Anticommuting sets for the transverse-field Ising model on a triangle with a tail

Each site has a spin ½ with Pauli matrices X, Y, Z, and a string is a product of these. Enclose the lowest eigenvalue E₀ of
  (a) H = −2Z₁Z₂ − 2Z₁Z₃ − 2Z₂Z₃ − 3Z₃Z₄ − 5X₁ − 5X₂ − 5X₃ − 2X₄
  (b) H = −3Z₁Z₂ − Z₁Z₃ − Z₂Z₃ − 3Z₃Z₄ − 2X₁ − 2X₂ − 4X₃ − 4X₄

Bounds are rounded outwards (lower ones down, upper ones up). Percentages come from the rounded numbers as printed.

(a) Giving each term its own lowest eigenvalue, E₀ ≥ −26. These terms anticommute:
  Z₁Z₂ with X₁, X₂
  Z₁Z₃ with X₁, X₃
  Z₂Z₃ with X₂, X₃
  Z₃Z₄ with X₃, X₄
A sum Σ aP of mutually anticommuting strings squares to Σ a², so it is at least −√(Σ a²). Splitting the terms into such groups,
  −5X₁ − 2Z₁Z₂ ≥ −√(25 + 4) = −√29
  −5X₂ − 2Z₂Z₃ ≥ −√(25 + 4) = −√29
  −5X₃ − 2Z₁Z₃ ≥ −√(25 + 4) = −√29
  −2X₄ − 3Z₃Z₄ ≥ −√(4 + 9) = −√13
and E₀ ≥ −√13 − 3√29 ≥ −19.7611.

Putting a = ⟨P⟩ gives Σ⟨P⟩² ≤ 1 on any such set. These inequalities can be added with weights, even where the sets overlap. The weighted sets
  4 × {Z₁Z₂, X₁}
  2 × {Z₁Z₂, X₂}
  4 × {Z₁Z₃, X₁}
  2 × {Z₁Z₃, X₃}
  6 × {Z₂Z₃, X₂}
  6 × {Z₃Z₄, X₃}
  3 × {Z₃Z₄, X₄}
add up to 6⟨Z₁Z₂⟩² + 6⟨Z₁Z₃⟩² + 6⟨Z₂Z₃⟩² + 9⟨Z₃Z₄⟩² + 8⟨X₁⟩² + 8⟨X₂⟩² + 8⟨X₃⟩² + 3⟨X₄⟩² ≤ 27. By Cauchy–Schwarz, with each squared coupling divided by its coefficient in that sum,
  ⟨H⟩² ≤ 27·(4/6 + 4/6 + 4/6 + 9/9 + 25/8 + 25/8 + 25/8 + 4/3) = 2961/8,
so E₀ ≥ −19.2387.

For an upper bound, start from the state with X₁ = X₂ = X₃ = X₄ = 1. With c = cos θ and s = sin θ, U = exp(iθG/2) has U†PU = cP + i·sPG if P anticommutes with G. Apply U in turn for
  G = Y₃Z₄, c₁ = 12/13, s₁ = 5/13
  G = Y₁Z₃, c₂ = 40/41, s₂ = 9/41
  G = Y₂Z₃, c₃ = 40/41, s₃ = 9/41
  G = Z₁Y₂, c₄ = 40/41, s₄ = 9/41
Only products of the fixed strings have nonzero means in the starting state, so ⟨Z₁Z₂⟩ = s₂s₃c₄ + c₃s₄ = 18000/68921, ⟨Z₁Z₃⟩ = s₂ = 9/41, ⟨Z₂Z₃⟩ = s₃c₄ + s₂c₃s₄ = 18000/68921, ⟨Z₃Z₄⟩ = s₁ = 5/13, ⟨X₁⟩ = c₂c₄ = 1600/1681, ⟨X₂⟩ = c₃c₄ − s₂s₃s₄ = 64871/68921, ⟨X₃⟩ = c₁c₂c₃ = 19200/21853, ⟨X₄⟩ = c₁ = 12/13. This gives ⟨H⟩ = −2·(18000/68921) − 2·(9/41) − 2·(18000/68921) − 3·(5/13) − 5·(1600/1681) − 5·(64871/68921) − 5·(19200/21853) − 2·(12/13) ≤ −18.3419.

Hence −19.2387 ≤ E₀ ≤ −18.3419, a gap of 4.9% of the trial energy's depth below the spectrum's mean (at 0). Numerically (uncertified) E₀ ≈ −18.3918, so the lower bound has 94% of the slack. In the numerical ground state the sets have Σ⟨P⟩² ≈ 0.95, 0.95, 0.96, 0.81, 0.96, 0.92, 0.99. Equality in the bound would need, among other things, ⟨Z₁Z₂⟩ ≈ 0.47, ⟨Z₁Z₃⟩ ≈ 0.47 and ⟨Z₂Z₃⟩ ≈ 0.47, where that state has 0.27, 0.28 and 0.28.

(b) Term by term, E₀ ≥ −20. Grouping the terms,
  −2X₁ − 3Z₁Z₂ ≥ −√(4 + 9) = −√13
  −2X₂ − Z₂Z₃ ≥ −√(4 + 1) = −√5
  −4X₃ − Z₁Z₃ ≥ −√(16 + 1) = −√17
  −4X₄ − 3Z₃Z₄ ≥ −√(16 + 9) = −5
and E₀ ≥ −5 − √5 − √13 − √17 ≥ −14.9648.

The weighted sets
  4 × {Z₁Z₂, X₁}
  4 × {Z₁Z₂, X₂}
  3 × {Z₁Z₃, X₃}
  3 × {Z₂Z₃, X₃}
  2 × {Z₃Z₄, X₃}
  8 × {Z₃Z₄, X₄}
add up to 8⟨Z₁Z₂⟩² + 3⟨Z₁Z₃⟩² + 3⟨Z₂Z₃⟩² + 10⟨Z₃Z₄⟩² + 4⟨X₁⟩² + 4⟨X₂⟩² + 8⟨X₃⟩² + 8⟨X₄⟩² ≤ 24. By Cauchy–Schwarz,
  ⟨H⟩² ≤ 24·(9/8 + 1/3 + 1/3 + 9/10 + 4/4 + 4/4 + 16/8 + 16/8) = 1043/5,
so E₀ ≥ −14.4430.

For an upper bound, start from the state with X₁ = X₂ = X₃ = X₄ = 1. Apply U in turn for
  G = Z₁Y₂, c₁ = 4/5, s₁ = 3/5
  G = Z₃Y₄, c₂ = 12/13, s₂ = 5/13
  G = Z₂Y₃, c₃ = 40/41, s₃ = 9/41
Then ⟨Z₁Z₂⟩ = s₁ = 3/5, ⟨Z₁Z₃⟩ = s₁c₂s₃ = 324/2665, ⟨Z₂Z₃⟩ = c₂s₃ = 108/533, ⟨Z₃Z₄⟩ = s₂c₃ = 200/533, ⟨X₁⟩ = c₁ = 4/5, ⟨X₂⟩ = c₁c₃ = 32/41, ⟨X₃⟩ = c₂c₃ = 480/533, ⟨X₄⟩ = c₂ = 12/13. This gives ⟨H⟩ = −3·(3/5) − 324/2665 − 108/533 − 3·(200/533) − 2·(4/5) − 2·(32/41) − 4·(480/533) − 4·(12/13) = −7305/533 ≤ −13.7054.

Hence −14.4430 ≤ E₀ ≤ −13.7054, a gap of 5.4% of the trial energy's depth below the spectrum's mean (at 0). Numerically E₀ ≈ −13.8959, so the lower bound has 74% of the slack. In the ground state the sets have Σ⟨P⟩² ≈ 0.97, 0.97, 0.87, 0.87, 0.90, 0.99. Equality in the bound would need, among other things, ⟨Z₃Z₄⟩ ≈ 0.50, ⟨Z₁Z₃⟩ ≈ 0.55 and ⟨Z₂Z₃⟩ ≈ 0.55, where that state has 0.38, 0.34 and 0.34.